Three-spin clusters in a Heisenberg magnet on a graph of five sites and seven bonds

Site i has spin sᵢ and spin vector Sᵢ (ħ = 1). Enclose the lowest eigenvalue E₀ of
  (a) H = 3S₁·S₂ + 4S₁·S₃ + 2S₁·S₄ + 3S₂·S₃ + 4S₂·S₄ + 2S₃·S₄ + 3S₄·S₅, with all spins 1/2
  (b) H = 2S₁·S₂ + 2S₁·S₃ + 2S₁·S₄ + 2S₂·S₃ + 2S₂·S₄ + 2S₃·S₄ − S₄·S₅, with all spins 1/2
  (c) H = S₁·S₂ + 3S₁·S₃ + S₁·S₄ + 3S₂·S₃ + S₂·S₄ + 3S₃·S₄ + 3S₄·S₅, with all spins 1/2

Bounds are rounded outwards (lower ones down, upper ones up). Percentages come from the rounded numbers as printed.

(a) Giving each term its own lowest eigenvalue, E₀ ≥ −63/4. On the doublets of three spins ½, the swaps 2Sᵢ·Sⱼ + ½ act as reflections in mirrors 60° apart. So a cluster with couplings u, v, w has the levels −(u + v + w)/4 ± R/2, with R² = u² + v² + w² − uv − uw − vw, and a quartet at (u + v + w)/4. Split H into these parts:
  (5/2)S₁·S₂ + (5/2)S₁·S₃ + (5/2)S₂·S₃ has R² = 25/4 + 25/4 + 25/4 − 25/4 − 25/4 − 25/4 = 0, minimum −15/8
  (1/2)S₁·S₂ + (1/2)S₁·S₄ + (1/2)S₂·S₄ has R² = 1/4 + 1/4 + 1/4 − 1/4 − 1/4 − 1/4 = 0, minimum −3/8
  (3/2)S₁·S₃ + (3/2)S₁·S₄ + (3/2)S₃·S₄ has R² = 9/4 + 9/4 + 9/4 − 9/4 − 9/4 − 9/4 = 0, minimum −9/8
  (1/2)S₂·S₃ + (1/2)S₂·S₄ + (1/2)S₃·S₄ has R² = 0, minimum −3/8
  3S₂·S₄ + 3S₄·S₅ has R² = 9 + 9 − 9 = 9, minimum −3
The shared terms add up: 5/2 + 1/2 = 3 for S₁·S₂, S₂·S₃; 5/2 + 3/2 = 4 for S₁·S₃; 1/2 + 3/2 = 2 for S₁·S₄; 1/2 + 1/2 + 3 = 4 for S₂·S₄; 3/2 + 1/2 = 2 for S₃·S₄. So E₀ ≥ −27/4 = −6.75.

For an upper bound, take 3a − 2b, where a = (1,3)(2,4), b = (1,3)(4,5) are products of singlets (↑↓ − ↓↑)/√2, with the free spin up. Between two of them, Sᵢ·Sⱼ is −3/4 or 3/4 times the overlap if their bonds link i to j in an odd or even number of steps, and otherwise 0. So
  ⟨a|H|a⟩ = (3/4)(−4 − 4) = −6
  ⟨a|b⟩ = −1/2, ⟨a|H|b⟩ = (−3/8)(−4 − 4 − 3) = 33/8
  ⟨b|H|b⟩ = (3/4)(−4 − 3) = −21/4
and ⟨H⟩ = [9·(−6) − 12·(33/8) + 4·(−21/4)]/[9 − 12·(−1/2) + 4] = −249/38 ≤ −6.5526.

Hence −6.75 ≤ E₀ ≤ −6.5526, a gap of 3.0% of the trial energy's depth below the spectrum's mean (at 0). Numerically (uncertified) E₀ ≈ −6.5528, so the lower bound has over 99% of the slack.

(b) Term by term, E₀ ≥ −37/4. Split H into these parts:
  −S₄·S₅ ≥ −1/4
  S₁·S₂ + S₁·S₃ + S₂·S₃ has R² = 1 + 1 + 1 − 1 − 1 − 1 = 0, minimum −3/4
  S₁·S₂ + S₁·S₄ + S₂·S₄ has R² = 0, minimum −3/4
  S₁·S₃ + S₁·S₄ + S₃·S₄ has R² = 0, minimum −3/4
  S₂·S₃ + S₂·S₄ + S₃·S₄ has R² = 0, minimum −3/4
Here 1 + 1 = 2 for S₁·S₂, S₁·S₃, S₂·S₃, S₁·S₄, S₂·S₄, S₃·S₄. So E₀ ≥ −13/4 = −3.25.

For an upper bound, take 4a + b, where a = (1,2)(3,4), b = (1,2)(3,5). So
  ⟨a|H|a⟩ = (3/4)(−2 − 2) = −3
  ⟨a|b⟩ = 1/2, ⟨a|H|b⟩ = (3/8)(−2 − 2 − 1) = −15/8
  ⟨b|H|b⟩ = (3/4)(−2) = −3/2
and ⟨H⟩ = [16·(−3) + 8·(−15/8) − 3/2]/[16 + 8·(1/2) + 1] = −43/14 ≤ −3.0714.

Hence −3.25 ≤ E₀ ≤ −3.0714, a gap of 5.8% of the trial energy's depth below the spectrum's mean (at 0). Numerically E₀ ≈ −3.0729, so the lower bound has over 99% of the slack.

(c) Term by term, E₀ ≥ −45/4. Split H into these parts:
  S₁·S₂ + 2S₁·S₃ + 2S₂·S₃ has R² = 1 + 4 + 4 − 2 − 2 − 4 = 1, minimum −7/4
  S₁·S₃ + S₁·S₄ + S₃·S₄ has R² = 0, minimum −3/4
  S₂·S₃ + S₂·S₄ + S₃·S₄ has R² = 0, minimum −3/4
  S₃·S₄ + 3S₄·S₅ has R² = 1 + 9 − 3 = 7, minimum −1 − √7/2
Here 2 + 1 = 3 for S₁·S₃, S₂·S₃; 1 + 1 + 1 = 3 for S₃·S₄. So E₀ ≥ −17/4 − √7/2 ≥ −5.5729.

For an upper bound, take 4a + 3b − c, where a = (1,3)(4,5), b = (2,3)(4,5), c = (1,4)(2,5). So
  ⟨a|H|a⟩ = (3/4)(−3 − 3) = −9/2
  ⟨a|b⟩ = 1/2, ⟨a|H|b⟩ = (3/8)(1 − 3 − 3 − 3) = −3
  ⟨a|c⟩ = 1/4, ⟨a|H|c⟩ = (3/16)(−1 − 3 − 1 + 3 + 1 + 3 − 3) = −3/16
  ⟨b|H|b⟩ = (3/4)(−3 − 3) = −9/2
  ⟨b|c⟩ = −1/4, ⟨b|H|c⟩ = (−3/16)(−1 + 3 − 1 − 3 + 1 − 3 − 3) = 21/16
  ⟨c|H|c⟩ = (3/4)(−1) = −3/4
and ⟨H⟩ = [16·(−9/2) + 24·(−3) − 8·(−3/16) + 9·(−9/2) − 6·(21/16) − 3/4]/[16 + 24·(1/2) − 8·(1/4) + 9 − 6·(−1/4) + 1] = −5.11.

Hence −5.5729 ≤ E₀ ≤ −5.11, a gap of 9.1% of the trial energy's depth below the spectrum's mean (at 0). Numerically E₀ ≈ −5.1223, so the lower bound has 97% of the slack.